Delsarte–Yudin and Cohn–Woo three-point bounds for 12 particles on the sphere S⁴ with the inverse-cube repulsion 1/r³

N = 12 classical particles lie on the unit sphere in ℝ⁵, and r is the chord between two. The energy E sums 1/r³ over all 66 pairs, and E₀ is its minimum.

Bounds are rounded outwards (lower ones down, upper ones up). The percentages that pairs and triples leave or close come from the printed bounds.

With t = x·y = 1 − r²/2, a pair has f(t) = 1/(2 − 2t)^(3/2). The zonal polynomials of S⁴ are P₁ = t, P₂ = (5t² − 1)/4, P₃ = (7t³ − 3t)/4, P₄ = (21t⁴ − 14t² + 1)/8, … By the addition theorem, each structure factor S_k = 1 + (1/6) Σ_pairs P_k(t) is a sum of squares. For h = Σ c_k P_k,
E = 72 c₀ − 6 h(1) + Σ_pairs (f − h) + 6 Σ_(k≥1) c_k S_k,
so E₀ ≥ 72 c₀ − 6 h(1) if h ≤ f and c₁, c₂, … ≥ 0.

Where should h touch f? The uniform moments are ⟨t^j⟩ = 0, 1/5, 0, 3/35, … If S₁ to S_m vanished, a particle's 11 partners would have Σ t^j = 12⟨t^j⟩ − 1 = −1, 7/5, −1, 1/35, … up to j = m. Rule m, the Gauss or Radau quadrature for these sums, puts w partners at each root t of a polynomial. As f's derivatives are nonnegative, its Hermite interpolant there is an h ≤ f. Each has c_k ≥ 0, and proves E₀ ≥ 6 Σ w f. The last column is the rule's own 1 + Σ w P_(m+1)(t), which no real configuration can make negative. All entries are calculated from the unrounded t and w.
m | polynomial | t (w) | f(t) | lower bound | S_(m+1)
1 | 11t + 1 | −1/11 (11) | 0.3103 | 20.47 | −1.6
2 | (t + 1)(25t − 1) | −1 (1.38), 1/25 (9.62) | 0.1250, 0.3759 | 22.723 | −0.67
3 | 15t² + 10t − 1 | −0.755 (2.34), 0.088 (8.66) | 0.1521, 0.4061 | 23.241 | 1.9
At m = 4, the rule has a root outside (−1, 1). Rule 3 has S₅ = 1.8, S₆ = 0.12, S₇ = 0.85, S₈ = 1.3, S₉ = 1.2, and nothing negative up to k = 16, so by duality those degrees add nothing.

For an explicit h of degree 3, round the nodes to −0.8, −0.8, 0.1, 0.1 (doubled where h is tangent). Calculated unrounded and shown to 5 decimals, f's divided differences are
order 0: 0.1464, 0.1464, 0.41409, 0.41409
order 1: 0.122, 0.29743, 0.69014
order 2: 0.19492, 0.43635
order 3: 0.26826
h = 0.1464 + 0.122(t + 0.8) + 0.19492(t + 0.8)² + 0.26826(t + 0.8)²(t − 0.1)
= 0.35158 + 0.56264t + 0.59731t² + 0.26826t³
= 0.47104 + 0.6776 P₁ + 0.47785 P₂ + 0.15329 P₃.
Here f − h = (t + 0.8)²(t − 0.1)² f⁽⁴⁾(ξ)/24 ≥ 0, h(1) = 1.77978 and E₀ ≥ 23.23.

Could real particles follow rule 3? Call its shells A, B. The polynomials ℓ_a = Σ ℓ_ak P_k that are 1 on shell a and 0 on the others are 0.1047 − 1.1859 P₁, 0.8953 + 1.1859 P₁. Sums of their products would be uniform averages, so a pair in shell c, at t, would carry 12 Σ ℓ_ak ℓ_bk P_k(t)/n_k − ℓ_a(1)δ_bc − ℓ_b(1)δ_ac triangles with the other sides a and b, where n_k = 1, 5 counts harmonics. The table uses the unrounded t and ℓ.
ab on c | Gram determinant | count
AA on A | −1.571 | −0.254
AB on A | −0.047 | 1.592
BB on A | 0.403 | 7.07
AA on B | −0.047 | 0.43
AB on B | 0.403 | 1.908
BB on B | 0.978 | 5.754
The count is negative for AA on A. The count is positive, although a negative determinant forbids the triangle, for AB on A and AA on B. About one particle, each of its B partners would see others at azimuthal cosines −0.769 (×1.908), 0.081 (×5.754), so (from the unrounded values) their structure factors on S³ would start 0, 0, 0.27, 1.87, 1.87, −0.12, first negative at k = 6.

For three distinct particles x, y, z let u = x·y, v = x·z, p = y·z − uv and q = (1 − u²)(1 − v²). The zonal polynomials of the azimuths about x become Q₀ = 1, Q₁ = p, Q₂ = (4p² − q)/3, Q₃ = 2p³ − pq, Q₄ = (16p⁴ − 12p²q + q²)/5, Q₅ = (16p⁵ − 16p³q + 3pq²)/3, … Averaged over triples, M_k[i, j] = 10⟨u^i v^j Q_k⟩ + ⟨u^(i+j) (1 − u²)^k⟩ is positive semidefinite, by the same addition theorem, and the Gram determinant requires q ≥ p². A semidefinite program adds this up to total degree D, and interval arithmetic verifies its bound.
D | moments | nearest shells t (w) with w > 0.06, uncertified | lower bound | seconds
6 | 22 | −1 (0.5), −0.66 (1.8), 0.01 (5), 0.17 (3.7) | 23.371 | 0.07
8 | 40 | −0.78 (2), −0.1 (2.5), 0.09 (5), 0.26 (1.5) | 23.5315 | 0.3
10 | 66 | …, −0.75 (1.6), −0.49 (0.4), −0.03 (4.4), 0.17 (4.1), 0.33 (0.2) | 23.5532 | 0.3
12 | 101 | …, −0.9 (0.3), −0.68 (1.6), −0.31 (0.7), 0.01 (4.3), 0.19 (3.9) | 23.5667 | 1.5
14 | 146 | …, −0.7 (1.7), −0.42 (0.6), −0.02 (3.6), 0.15 (3.4), 0.23 (1.4) | 23.5711 | 5.8
16 | 203 | …, −0.54 (0.4), −0.24 (0.6), 0.01 (4.1), 0.18 (3.7), 0.27 (0.3) | 23.5730 | 30

The best of 1000 numerical descents has, numerically, 2 kinds of site (10 + 2). Its pairs lie at t = −1 (×1), −2/3 (×15), 0 (×20), 1/6 (×30), where f = 0.1250, 0.1643, 0.3536, 0.4648. Its verified energy gives 23.5730 ≤ E₀ ≤ 23.6036. Pairs alone leave 1.5% of the upper bound. Triples close 35.9% of that at D = 6, 80.1% at D = 8, 86.1% at D = 10, 89.8% at D = 12, 91.0% at D = 14 and 91.6% at D = 16, leaving 0.13%.

At D = 8 the gain over pairs (uncertified) falls to 80% without M₀, 35% without M₁ and 75% without M₂. It stays above 95% without any one of q ≥ p², M₃ and M₄. At D = 16, S₁ to S₅ are 0, 0.0057, 0.15, 1.9, 1.4 in the relaxed optimum (where 0 means under 10⁻⁴) and 0, 0.021, 0.20, 1.6, 1.6 in the trial. On the trial, the certificate's slack comes from M₂ (63%), M₃ (25%), M₀ (6%), penalized triangles (6%) and smaller terms (under 1%). No pair's slack can exceed the gap, so interval bounds on it show that a ground state has every r in [0.45, 0.5] or [0.92, 2].